Error bounds on the C2–C3 spin correlation in selenophene

Selenophene, C₄H₄Se, is the planar ring Se–CH–CH–CH–CH, numbered 1 to 5 in that order. The ring atoms lie on a circle in the yz plane, with z pointing from its centre to Se1 and numbers increasing from +z towards +y, and outside bonds are radial. Its bonds, and their symmetric copies, are Se1–C2 = 1.86, C2–C3 = 1.38, C3–C4 = 1.43 and C–H = 1.09 Å. Ĥ is the Coulomb Hamiltonian of 6 π electrons (56 more are frozen) in 5 orbitals: π₁² π₂² π₃² of Hartree–Fock (RHF) in cc-pVDZ, and the 2 virtual π combinations closest to the STO-3G space. Its rounded integrals define a finite-basis problem, not the continuum one. Energies are in mEh, with totals counted from E(RHF) = −2553.578 Eh. The Fock levels are π₁ −499 (24% on Se1), π₂ −327 (36% each on C2 and C5), π₃ −324 (64% on Se1), π₄ 205 (32% each on C2 and C5) and π₅ 359 (36% each on C3 and C4). Percentages are uncertified weights of orbitals on atoms and, below, of vectors in excitations i → a of the RHF determinant (only the largest are listed).

ψ is the lowest of 28 ¹A₁ states (in C₂v), and A is the C2–C3 spin correlation, the scalar product of the π spins on the two atoms, averaged over its C₂v images. Operators are projected on these states. Atomic orbitals are the valence STO-3G functions, projected on the active orbitals and Löwdin-orthogonalized. Enclose ⟨A⟩ in ψ from the means E, a and standard deviations σ, Δ of Ĥ, A in trial states φ: the normalized Møller–Plesset wavefunctions through a given order. A sharp floor under the second level may be used. Bounds are rounded outwards. Widths are taken from the printed bounds; other table entries, intermediate steps and diagnostics use unrounded values.

As an exception, ratios quoted in the text come from the printed numbers. Bounds on sin θ and the margin after ± are rounded up, and the worst-case cos θ down.

On the ¹A₁ states, verified factorizations give A₋ = −0.75 ≤ A ≤ A₊ = 0.25. The determinant's Δ² = 0.274² is 30% π₁ π₂ → π₄ π₅, 14% π₃ → π₄ and 13% π₂ → π₅, and its σ² = 188² is 24% π₁ π₂ → π₄ π₅, 20% π₂² → π₄² and 13% π₂ π₃ → π₄ π₅. The second ¹A₁ level (61% π₃ → π₄), rounded down, is β = 239. A verified Cholesky factorization of Ĥ − β plus a rank-one term proves that only ψ lies below it (this step needs the whole matrix, and is not timed below).

Write ψ = φ cos θ + χ sin θ, with χ ⊥ φ. Any admixture of levels above β adds to the spread of φ's energy, so (Temple, Eckart) tan θ ≤ σ/(β − E), which for order 1 is 81.41/(239 + 37.7): at worst, sin θ = 0.2823 and cos θ = 0.9593. If B ⪰ 0 has mean b in φ, Cauchy–Schwarz gives ⟨B⟩ ≥ ⟨ψ|B|φ⟩²/b ≥ (b cos θ − Δ sin θ)²/b for a positive bracket (Weinhold). Here a = −0.321 and Δ = 0.2909. For B = A + 0.75 the bracket is 0.429×0.9593 − 0.2909×0.2823 = 0.329, so ⟨A⟩ ≥ −0.75 + 0.329²/0.429 ≈ −0.50. For B = 0.25 − A the bracket is 0.571×0.9593 − 0.2909×0.2823 = 0.466, so ⟨A⟩ ≤ 0.25 − 0.466²/0.571 < −0.12. Without Δ, the bound a ± (A₊ − A₋) sin θ = −0.321 ± 0.283 is 1.5 times as wide.

The same steps for each trial state, with the milliseconds taken to find it, give:
φ | dimension | ms | E | σ | a | Δ | sin θ ≤ | lower | upper
RHF | 1 | <0.1 | 0.0 | 188 | −0.265 | 0.274 | 0.618 | −0.66 | 0.15
order 1 | 16 | 0.1 | −37.7 | 81.4 | −0.321 | 0.291 | 0.283 | −0.50 | −0.12
order 2 | 28 | 0.2 | −45.0 | 40.7 | −0.348 | 0.298 | 0.142 | −0.44 | −0.25
order 3 | 28 | 0.3 | −46.8 | 21.2 | −0.363 | 0.301 | 0.0740 | −0.408 | −0.315
order 4 | 28 | 0.3 | −47.3 | 11.0 | −0.370 | 0.303 | 0.0384 | −0.393 | −0.345
order 6 | 28 | 0.4 | −47.5 | 2.79 | −0.374 | 0.305 | 0.00974 | −0.381 | −0.368
order 8 | 28 | 0.5 | −47.5 | 0.637 | −0.3753 | 0.305 | 0.00223 | −0.3767 | −0.3739

The RHF value, −0.26529, is first excluded by order 3, and order 8 proves that correlation in this space lowers ⟨A⟩ by 0.1086 to 0.1115. ⟨A⟩ is negative, as order 1 is the first to prove. Since separable states of two orbitals cannot go below −1/4, these two are entangled. The width at order 8 is 2.5% of 0.110, the distance from RHF's −0.265 to the uncertified true −0.375.

Diagonalization (uncertified) gives E₀ = −47.48 and ⟨A⟩ = −0.37520, and locates the slack. For some of the trial states, the table compares the bound on sin θ that an exact E₀ would allow with the true value, and then shows what the error χ is made of and how much it changes ⟨A⟩:
φ | E − E₀ | Eckart's √((E − E₀)/(β − E₀)) | true sin θ | χ | unsigned cosine of χ and (A − a)φ | linear term, sin 2θ ⟨χ, Aφ⟩ | ⟨A⟩ − a
order 1 | 9.8 | 0.19 | 0.12 | 89% doubles | 0.75 | −0.053 | −0.054
order 2 | 2.4 | 0.093 | 0.063 | 79% doubles | 0.71 | −0.027 | −0.027
order 3 | 0.63 | 0.047 | 0.033 | 70% doubles | 0.64 | −0.013 | −0.013
order 4 | 0.16 | 0.024 | 0.017 | 64% doubles | 0.56 | −0.0057 | −0.0057
order 6 | 0.0098 | 0.0059 | 0.0041 | 57% doubles | 0.31 | −0.00079 | −0.00078

At order 2, the bound on sin θ is 2.3 times the truth: it allows for an error only 286 above E₀, while the root-mean-square excitation is 644.

With order 8's sin θ ≤ 0.00223, the same quantity at some other places (* averaged over equivalent places) is bounded too:
place | range | RHF | a | Δ | lower | upper
Se1–C2* | [−0.5, 0.125] | −0.056 | −0.0557 | 0.149 | −0.0564 | −0.0550
C3–C4 | [−0.75, 0.25] | −0.087 | −0.1272 | 0.360 | −0.1288 | −0.1255
Se1–C3* | [−0.5, 0.125] | −0.0213 | −0.01976 | 0.107 | −0.02024 | −0.01928
C2–C4* | [−0.75, 0.25] | −0.001 | 0.0432 | 0.210 | 0.0422 | 0.0442
C2–C5 | [−0.75, 0.25] | −0.0499 | −0.1015 | 0.349 | −0.1032 | −0.0999

This proves the order C2–C3 < C3–C4 < C2–C5 < Se1–C2 < Se1–C3 < C2–C4, whereas RHF puts C2–C5 above Se1–C2.